Closed-form bounds for a C₂₄H₁₆ hydrocarbon with five hexagons in the Hubbard model

The molecule is C₂₄H₁₆, with the SMILES C=C1C=C2C(=CC3=CC=CC=C3)C=CC3=CC=C4C=CC=C1C4=C32. Its 24 carbons, numbered in that order, have one π orbital each, and the 28 bonds are 1–2–…–12, 13–14–…–24, 2–22, 4–24, 5–13, 7–12, 15–24 and 18–23. The Hamiltonian is H = −t Σ hᵢⱼ + U Σ nᵢ↑nᵢ↓, where hᵢⱼ = Σσ (c†ᵢσ cⱼσ + h.c.) hops along a bond. Here t = 1 and U = 12, so energies are in units of t.

We bracket E₀, the lowest energy of this finite lattice model with 24 π electrons, from the bond graph and its spectrum. Working figures are rounded, while bounds come from interval arithmetic.

Bounds are rounded outwards (lower ones down, upper ones up), and working figures to the nearest. Gaps and percentages come from the printed bounds.

The graph is bipartite, with the 12 atoms 1, 3, 5, 7, 9, 11, 14, 16, 18, 20, 22 and 24 on one sublattice and 12 on the other, so by Lieb's theorem the ground state has spin 0. Its adjacency matrix A has no zero eigenvalues, and the eigenvalues are ±x, where y = x² solves y¹² − 28y¹¹ + 337y¹⁰ − … + 36 = 0. So x = 2.572184, 2.194824, 2.006732, 1.899141, 1.537021, 1.297576, 1.194404, 1.117737, 1, 0.896130, 0.609062 and 0.191896. Dropping the repulsion gives E₀ ≥ −2Σx ≥ −33.034.

Langer and Mattis's bound splits H − 72 by spin, into two copies of Tσ + 3Σsᵢ(nᵢσ − ½), where Tσ is one spin's hopping and sᵢ = 2nᵢ,−σ − 1 = ±1 is conserved. With s the diagonal matrix of those signs, each is at least −½tr√(A² + 9 − 3(As + sA)). Changing sign on one sublattice reverses only the last term, so by concavity it can be dropped:
E₀ ≥ 72 − tr√(A² + 9) ≈ 72 − 2(3.9517 + 3.7172 + 3.6093 + 3.5506 + 3.3708 + 3.2686 + 3.2290 + 3.2015 + 3.1623 + 3.1310 + 3.0612 + 3.0061) = −8.5186, and the certified bound is E₀ ≥ −8.519.

Counting closed walks avoids the eigenvalues. From tr A² = 56, Jensen's inequality gives E₀ ≥ 72 − 24√(7/3 + 9) ≥ −8.797. The graph has 28 bonds, 41 two-bond paths, 60 three-bond paths, nine three-armed stars and five 6-cycles, so tr A⁴ = 2×28 + 4×41 = 220 and tr A⁶ = 2×28 + 12×41 + 6×60 + 12×9 + 12×5 = 1076. The Gauss rule with these moments of y = x² has nodes at the roots of 134y² − 844y + 741, 1.0545 and 5.2440, with weights 16.6741 and 7.3259. It can only overestimate √(y + 9), whose fourth derivative is negative, so E₀ ≥ −8.521, which recovers 99% of the 0.278 that Jensen lost.

For upper bounds, let the two spins fill the negative levels of −A with opposite staggered potentials ±Δ. At Δ = 5.8, with ω = √(x² + Δ²), each eigenvalue ±x contributes −x²/ω to the hopping energy and Δ/ω to the total staggered moment.

x | eigenvalues | ω | x²/ω | Δ/ω
2.572184 | 2 | 6.344772 | 1.042769 | 0.914138
2.194824 | 2 | 6.201391 | 0.776802 | 0.935274
2.006732 | 2 | 6.137343 | 0.656143 | 0.945034
1.899141 | 2 | 6.103010 | 0.590977 | 0.950351
1.537021 | 2 | 6.000203 | 0.393726 | 0.966634
1.297576 | 2 | 5.943375 | 0.283291 | 0.975877
1.194404 | 2 | 5.921706 | 0.240910 | 0.979447
1.117737 | 2 | 5.906720 | 0.211511 | 0.981932
1.000000 | 2 | 5.885576 | 0.169907 | 0.985460
0.896130 | 2 | 5.868820 | 0.136833 | 0.988274
0.609062 | 2 | 5.831891 | 0.063608 | 0.994532
0.191896 | 2 | 5.803174 | 0.006346 | 0.999453

The hopping energy is −9.145646, and the moment per atom is m = 0.9680338. Each atom's double occupancy is (1 − mᵢ²)/4, and uneven moments only lower the total, so this spin-density wave's repulsion is at most 72(1 − m²) ≈ 4.529560, and E₀ ≤ −4.616. A self-consistent unrestricted determinant reaches −4.619, with |n↑ − n↓| = 0.99 (1), 0.97 (3, 6, 8, 9, 10, 11, 12, 13, 14, 16, 17, 19, 20, 21) and 0.96 (2, 4, 5, 7, 15, 18, 22, 23, 24) on the atoms in brackets.

A product of singlets puts the six-electron ground state on the hexagons {4, 5, 13, 14, 15, 24}, {7, 8, 9, 10, 11, 12} and {18, 19, 20, 21, 22, 23} (at most −1.3998 each) and the two-electron one on 2–3 and 16–17 (6 − √40 = −0.3246 each), and leaves one electron on each of atoms 1 and 6. The other eight bonds average to zero, so E₀ ≤ −4.848.

With the product of singlets, −8.519 ≤ E₀ ≤ −4.848, a gap of 76% of that state's binding energy from separate atoms. Redoing the closed-form constructions at other U, with Δ retuned (to 0, the free determinant, for U ≤ 1), gives:

U | E₀ ≥ | ≤ spin-density wave | ≤ product of singlets | gap to the best of these
0.5 | −30.245 | −30.033 | −25.356 | 0.71%
1 | −27.821 | −27.033 | −22.926 | 2.9%
2 | −23.795 | −21.071 | −18.700 | 13%
4 | −18.072 | −12.824 | −12.662 | 41%
8 | −11.747 | −6.833 | −7.088 | 66%
16 | −6.625 | −3.478 | −3.673 | 80%